Tsirelson's bound for a Bell operator with 5 + 4 observables

Hermitian operators Aᵢ on one system and Bⱼ on another all square to 1. Let E₀ be the least mean of H over all such operators and all states. Does the bound for numbers ±1 still hold?
  (a) H = A₁(B₁ + B₂ + 2B₃) + A₂(B₁ + B₂ − 2B₃ − B₄) + A₃(B₁ − B₃ + 2B₄) + A₄(B₁ − 2B₄) + A₅(2B₁ + B₄)
  (b) H = A₁(2B₁ + B₂ + B₃) + A₂(B₁ − 2B₂ + B₃ + B₄) + A₃(B₁ + 2B₃ − B₄) + A₄(B₁ + B₄) + A₅(2B₁ − B₄)
  (c) H = A₁(B₁ + B₂ + 2B₃) + A₂(B₁ + B₂ − B₃ − B₄) + A₃(2B₁ − 2B₃ − 2B₄) + A₄(2B₁ − 2B₄) + A₅(2B₁ − 2B₄)

Bounds are rounded outwards (lower ones down, upper ones up). Percentages come from the rounded numbers as printed.

(a) Write H = Σ AᵢCᵢ. With numbers ±1, the best A's give −Σ|Cᵢ|, and B₁ = 1 loses nothing. The signs of the B's give Σ|Cᵢ| = 11 for ++++, 11 for +++−, 11 for ++−+, 9 for ++−−, 11 for +−++, 9 for +−+−, 11 for +−−+, 9 for +−−−. So classically H ≥ −11.

For operators, with braces for anticommutators,
  C₁² = 6 + {B₁, B₂} + 2{B₁, B₃} + 2{B₂, B₃}
  C₂² = 7 + {B₁, B₂} − 2{B₁, B₃} − {B₁, B₄} − 2{B₂, B₃} − {B₂, B₄} + 2{B₃, B₄}
  C₃² = 6 − {B₁, B₃} + 2{B₁, B₄} − 2{B₃, B₄}
  C₄² = 5 − 2{B₁, B₄}
  C₅² = 5 + 2{B₁, B₄}
Weights are chosen roughly in proportion to 1/√⟨Cᵢ²⟩ at a numerical minimum of ⟨H⟩. The anticommutators cancel or fit into squares: W = 4C₁² + 3C₂² + 3C₃² + 4C₄² + 4C₅² = 103 + 7{B₁, B₂} − {B₁, B₃} + 3{B₁, B₄} + 2{B₂, B₃} − 3{B₂, B₄} = 121 − [(B₁ − 2B₂ + B₃)² + (1/2)(−3B₁ + 3B₂ + 2B₄)² + (1/2)(B₁ − B₂)²] ≤ 121. As ⟨AᵢCᵢ⟩² ≤ ⟨Cᵢ²⟩, Cauchy–Schwarz gives ⟨H⟩² ≤ (1/4 + 1/3 + 1/3 + 1/4 + 1/4)·121 = 2057/12, and E₀ ≥ −11√51/6 ≥ −13.0927.

In a singlet, spin components along unit vectors a and b have the mean product −a·b, so an Aᵢ along Cᵢ gives minus its length. With Pauli matrices Z and X, take B₁ = Z, B₂ = (4/5)Z + (3/5)X, B₃ = −(3/5)Z + (4/5)X, B₄ = −X. Then
  C₁ = (3/5)Z + (11/5)X, of length √130/5
  C₂ = 3Z, of length 3
  C₃ = (8/5)Z − (14/5)X, of length 2√65/5
  C₄ = Z + 2X, of length √5
  C₅ = 2Z − X, of length √5
and ⟨H⟩ ≤ −12.9773, which breaks the classical bound.

Hence −13.0927 ≤ E₀ ≤ −12.9773, a gap of 5.8% of the trial state's violation of the classical bound (12.9773 − 11 = 1.9773).

(b) The signs of the B's give Σ|Cᵢ| = 10 for ++++, 12 for +++−, 8 for ++−+, 8 for ++−−, 12 for +−++, 12 for +−+−, 8 for +−−+, 4 for +−−−. So classically H ≥ −12.

For operators,
  C₁² = 6 + 2{B₁, B₂} + 2{B₁, B₃} + {B₂, B₃}
  C₂² = 7 − 2{B₁, B₂} + {B₁, B₃} + {B₁, B₄} − 2{B₂, B₃} − 2{B₂, B₄} + {B₃, B₄}
  C₃² = 6 + 2{B₁, B₃} − {B₁, B₄} − 2{B₃, B₄}
  C₄² = 2 + {B₁, B₄}
  C₅² = 5 − 2{B₁, B₄}
Then W = 2C₁² + 2C₂² + 2C₃² + 6C₄² + 3C₅² = 65 + 10{B₁, B₃} − 2{B₂, B₃} − 4{B₂, B₄} − 2{B₃, B₄} = 94 − [10(B₁ − B₃)² + (2B₂ + B₃ + 2B₄)²] ≤ 94. So ⟨H⟩² ≤ (1/2 + 1/2 + 1/2 + 1/6 + 1/3)·94 = 188, and E₀ ≥ −2√47 ≥ −13.7114.

Take B₁ = Z, B₂ = X, B₃ = Z, B₄ = −(5/13)Z − (12/13)X. Then
  C₁ = 3Z + X, of length √10
  C₂ = (21/13)Z − (38/13)X, of length √1885/13
  C₃ = (44/13)Z + (12/13)X, of length 4√130/13
  C₄ = (8/13)Z − (12/13)X, of length 4√13/13
  C₅ = (31/13)Z + (12/13)X, of length √1105/13
and ⟨H⟩ ≤ −13.6766, which breaks the classical bound.

Hence −13.7114 ≤ E₀ ≤ −13.6766, a gap of 2.1% of the trial state's violation of the classical bound (13.6766 − 12 = 1.6766).

(c) The signs of the B's give Σ|Cᵢ| = 6 for ++++, 16 for +++−, 4 for ++−+, 18 for ++−−, 6 for +−++, 12 for +−+−, 4 for +−−+, 18 for +−−−. So classically H ≥ −18.

For operators,
  C₁² = 6 + {B₁, B₂} + 2{B₁, B₃} + 2{B₂, B₃}
  C₂² = 4 + {B₁, B₂} − {B₁, B₃} − {B₁, B₄} − {B₂, B₃} − {B₂, B₄} + {B₃, B₄}
  C₃² = 12 − 4{B₁, B₃} − 4{B₁, B₄} + 4{B₃, B₄}
  C₄² = 8 − 4{B₁, B₄}
  C₅² = 8 − 4{B₁, B₄}
Then W = 5C₁² + 3C₂² + 2C₃² + 3C₄² + 3C₅² = 114 + 8{B₁, B₂} − {B₁, B₃} − 35{B₁, B₄} + 7{B₂, B₃} − 3{B₂, B₄} + 11{B₃, B₄} = 219 − [(1/8)(−8B₁ + 8B₂ − 7B₃ + 3B₄)² + (1/184)(−48B₁ + 23B₃ − 67B₄)² + (2/5681)(236B₁ + 247B₄)² + (215/247)B₁²] ≤ 219. So ⟨H⟩² ≤ (1/5 + 1/3 + 1/2 + 1/3 + 1/3)·219 = 3723/10, and E₀ ≥ −19.2951.

Take B₁ = Z, B₂ = (4/5)Z + (3/5)X, B₃ = −(4/5)Z + (3/5)X, B₄ = −Z. Then
  C₁ = (1/5)Z + (9/5)X, of length √82/5
  C₂ = (18/5)Z, of length 18/5
  C₃ = (28/5)Z − (6/5)X, of length 2√205/5
  C₄ = 4Z, of length 4
  C₅ = 4Z, of length 4
and ⟨H⟩ ≤ −19.1382, which breaks the classical bound.

Hence −19.2951 ≤ E₀ ≤ −19.1382, a gap of 14% of the trial state's violation of the classical bound (19.1382 − 18 = 1.1382).